Stretching zero-point energy of the nitrate ion

Consider the 3 bonds of the nitrate ion (SMILES O=[N+]([O-])[O-]), leaving out all other motion: 1, 2 and 3 are N–O (1.257 Å, a = 2.55 Å⁻¹). With Δrᵢ a bond's extension and aᵢ its Morse parameter, let xᵢ = aᵢΔrᵢ ∈ ℝ, pᵢ = −i∂/∂xᵢ and yᵢ = 1 − exp(−xᵢ). Wilson's kinetic matrix and B3LYP/def2-TZVPPD force constants, rounded and without couplings under 0.4%, give symmetric matrices g and f. In cm⁻¹, H = p·gp + y·fy, with

p·gp = 14.7(p₁² + p₂² + p₃²) − 7.8(p₁p₂ + p₁p₃ + p₂p₃),
y·fy = 30800(y₁² + y₂² + y₃²) + 11000(y₁y₂ + y₁y₃ + y₂y₃).

Bound its lowest eigenvalue E. All claims are about this model, not about experiment.

Bounds, including any figure marked "at least" or "at most", are rounded outwards (lower ones down, upper ones up); within lower bounds, ε and d·η/2 are rounded up, and the bonds' energies down, while the full N is shrunk slightly. The percentages below come from the printed numbers.

Uncoupled, each bond would be a Morse oscillator with energy √(gᵢᵢfᵢᵢ) − gᵢᵢ/4, in all 3·669.199 = 2007.597. Since |2gᵢⱼpᵢpⱼ| ≤ ε(gᵢᵢpᵢ² + gⱼⱼpⱼ²) for ε = |gᵢⱼ|/√(gᵢᵢgⱼⱼ), and likewise for f, paying for the cross terms leaves the shares (0.468, 0.468, 0.468) of the gᵢᵢ and (0.642, 0.642, 0.642) of the fᵢᵢ. So E ≥ 3·367.1 = 1101.3, and with one quantum in bond 1 the next level is at least 1825.2.

Completing a square with any vector field F(x) gives p·gp ≥ div F − F·g⁻¹F. Take F = N(y − η) for a matrix N with diagonal d, so that div F = Σdᵢ(1 − yᵢ), and put η = f⁻¹d/2. What remains is a quadratic form, and

E ≥ tr N − d·η/2 whenever f − Nᵀg⁻¹N ⪰ 0.

For N = diag(537, 537, 537) that matrix has the pivots 6530, 4900, 22.1, and E ≥ 1611 − 5.18. The choice N = √(gf) makes the matrix vanish. Its trace is half the sum of the harmonic frequencies 1074.1, 1372.0, 1372.0, which before their rounding is at least 1909.02. It has d = (636.34, 636.34, 636.34) and η = (0.00761, 0.00761, 0.00761), whose unrounded values give d·η/2 ≤ 7.27. A rounded version that passes the test exactly is N = [636.33, −49.65, −49.65; −49.65, 636.33, −49.65; −49.65, −49.65, 636.33], which gives 1901.72.

From above, take the product of exp(−bᵢ(1 − mᵢ)xᵢ + bᵢyᵢ), with b = (45.77, 45.77, 45.77) and means ⟨y⟩ = m = (0.00805, 0.00805, 0.00805). Its energy is 1001.10 (kinetic) + 1001.27 (variances) + 8.13 (m·fm). Ritz's method multiplies it by polynomials in y. Each distance below is to the best opposite bound, 1901.75 or 1902.28, relative to the anharmonic correction 7.27.

method | bound | distance | time
N diagonal | ≥ 1605.82 | 4080% | 20 ms
N full (9 entries) | ≥ 1901.75 | 7.3% | 2 ms
degree 0 (1 function) | ≤ 2010.5 | 1500% | 20 ms
degree 2 (10 functions) | ≤ 1912.1 | 142% | 20 ms
degree 4 (35 functions) | ≤ 1903.4 | 23% | 20 ms
degree 6 (84 functions) | ≤ 1902.40 | 8.9% | 40 ms
degree 8 (165 functions) | ≤ 1902.28 | 7.3% | 40 ms

Temple's inequality cannot start, since 1825.2 is 77.1 below the trial energy. So 1901.75 ≤ E ≤ 1902.28 for the nitrate ion, and the uncoupled value is too high by at least 100.

Relative to the diagonal, bonds 1 and 2 are coupled by −0.265 in g and 0.179 in f, and their y's have correlation −0.212 in the Ritz state. Ignoring it in every pair costs at most 300 from below (N diagonal) and at most 110 from above (a product).

Gaps and ratios use the printed bounds unless stated. Intermediate decimals and uncertified values are each rounded from full precision. The final lower bound is that of the full N, kept to eight decimals. The rounded N that is printed proves less.